A four-state model of the dipole moment μ_z of boratabenzene, bounded by hand

Boratabenzene, C₅H₆B⁻, is the planar ring BH–CH–CH–CH–CH–CH, numbered 1 to 6 in that order. The ring atoms lie on a circle in the yz plane, with z pointing from its centre to B1 and numbers increasing from +z towards +y, and outside bonds are radial. Its bonds, and their symmetric copies, are B1–C2 = 1.52, C2–C3 = 1.40, C3–C4 = 1.41, B–H = 1.19 and C–H = 1.09 Å. Take the Coulomb Hamiltonian Ĥ of 6 π electrons (36 more are frozen) in 6 orbitals: π₁² π₂² π₃² of Hartree–Fock (RHF) in cc-pVDZ, and the 3 virtual π combinations closest to the STO-3G space. A is the dipole moment μ_z, Σqz over all charges q, about the centre of nuclear charge (in D).

Keep only the RHF determinant Φ and the normalized parts π₂² → π₄² of ĤΦ, π₃ → π₅ of AΦ and π₂ π₃ → π₄ π₅ of ĤΦ. In that order, rounding defines a finite model. With rows separated by semicolons, the energy above Φ's, in 0.01 Eh, is
H = [0, 8, 0, 8; 8, 70, 0, 2; 0, 0, 38, −4; 8, 2, −4, 78],
and A = −2.906 + 0.1B, with
B = [0, 0, 51, 0; 0, −9, 0, 0; 51, 0, 7, 36; 0, 0, 36, 3].
Enclose ⟨B⟩ in the lowest eigenvector ψ of H, whose eigenvalue is E₀. Bounds are rounded outwards.

The bounds on s² and 2sΔ, and the second proof's energy U, are rounded up before they are used. Widths and the percentage come from the printed numbers.

Without its first row and column, H has Gershgorin discs that start at 70 − 2 = 68, 38 − 4 = 34 and 78 − 2 − 4 = 72. By interlacing, its second eigenvalue is at least β = 34. The discs of B give −80 ≤ B ≤ 94. A trial vector with mean energy U and variance σ² is within an angle of ψ whose sine s obeys s² ≤ σ²/(σ² + (β − U)²). If B has mean b and variance Δ² in it, splitting ψ along and across it gives b − 2sΔ − s²(b + 80) ≤ ⟨B⟩ ≤ b + 2sΔ + s²(94 − b).

Φ itself has U = b = 0, σ² = 8² + 8² = 128 and Δ² = 51² = 2601. So s² ≤ 128/(128 + 34²) ≈ 0.0997, 2sΔ ≤ 32.3, and ⟨B⟩ lies in [−41, 42].

First-order perturbation theory gives (1, −8/70, 0/38, −8/78), and 20 times that rounds to v = (20, −2, 0, −2). Then v·v = 408, Hv = (−32, 16, 8, 0) and Bv = (0, 18, 948, −6), so U = −672/408 ≈ −1.647059, σ² = 1344/408 − U² ≈ 0.58131, b = −24/408 ≈ −0.059 and Δ² = 899064/408 − b² ≈ 2204. So s² ≤ 0.58131/(0.58131 + 35.647²) ≈ 0.000458, 2sΔ ≤ 2.01, and ⟨B⟩ lies in [−2.2, 2.0].

Correcting each entry but the first by its residual over H_ii − U gives (20, −2 − 12.7/71.6, −8/39.6, −2 + 3.3/79.6), and 5 times that rounds to v = (100, −11, −1, −10). Then v·v = 10222, Hv = (−168, 10, 2, 2) and Bv = (−51, 99, 4733, −66), so U = −16932/10222 ≈ −1.6564273, σ² = 28332/10222 − U² ≈ 0.027918, b = −10262/10222 ≈ −1.004 and Δ² = 22418047/10222 − b² ≈ 2192. So s² ≤ 0.027918/(0.027918 + 35.656²) ≈ 2.20×10⁻⁵, 2sΔ ≤ 0.440, and ⟨B⟩ lies in [−1.45, −0.56].

A second proof needs no gap. If H + λB − L is positive, its mean in ψ gives λ⟨B⟩ ≥ L − E₀ ≥ L − U, with U = −1.65642 from the last v. Each L is just under the lowest eigenvalue of H + λB, found numerically, at the best of 12 round λ of each sign. For λ = 0.002 and L = −1.65899 that matrix is [1.65899, 8, 0.102, 8; 8, 71.64099, 0, 2; 0.102, 0, 39.67299, −3.928; 8, 2, −3.928, 79.66499]. Eliminating from the last row up, exactly but shown rounded, leaves [0.855626, 7.799159, 0.496452; 7.799159, 71.59078, 0.098613; 0.496452, 0.098613, 39.479314], then [0.849383, 7.797919; 7.797919, 71.590533], and finally 0.849383 − 7.797919²/71.590533 ≈ 3×10⁻⁶. All pivots are positive, so ⟨B⟩ ≥ (−1.65899 + 1.65642)/0.002 = −1.285.

For λ = −0.002 and L = −1.65501 that matrix is [1.65501, 8, −0.102, 8; 8, 71.67301, 0, 2; −0.102, 0, 39.64101, −4.072; 8, 2, −4.072, 79.64901]. Eliminating from the last row up, exactly but shown rounded, leaves [0.851485, 7.799119, 0.306994; 7.799119, 71.62279, 0.102249; 0.306994, 0.102249, 39.432832], then [0.849095, 7.798323; 7.798323, 71.622525], and finally 0.849095 − 7.798323²/71.622525 ≈ 6×10⁻⁶. All pivots are positive, so ⟨B⟩ ≤ (−1.65501 + 1.65642)/(−0.002) = −0.705.

The second proof's interval is 1.5 times narrower than the first proof's best. Together they put ⟨B⟩ in [−1.285, −0.705], and this model's ⟨A⟩ in [−3.0345, −2.9765] D. Diagonalization (uncertified) gives E₀ = −1.65677, a second eigenvalue of 37.6 against β = 34, and ⟨B⟩ = −0.996, of whose size the width is 58%. With all ¹A₁ states of these orbitals, ⟨A⟩ would be −3.15; the bounds cover neither the truncation nor the rounding.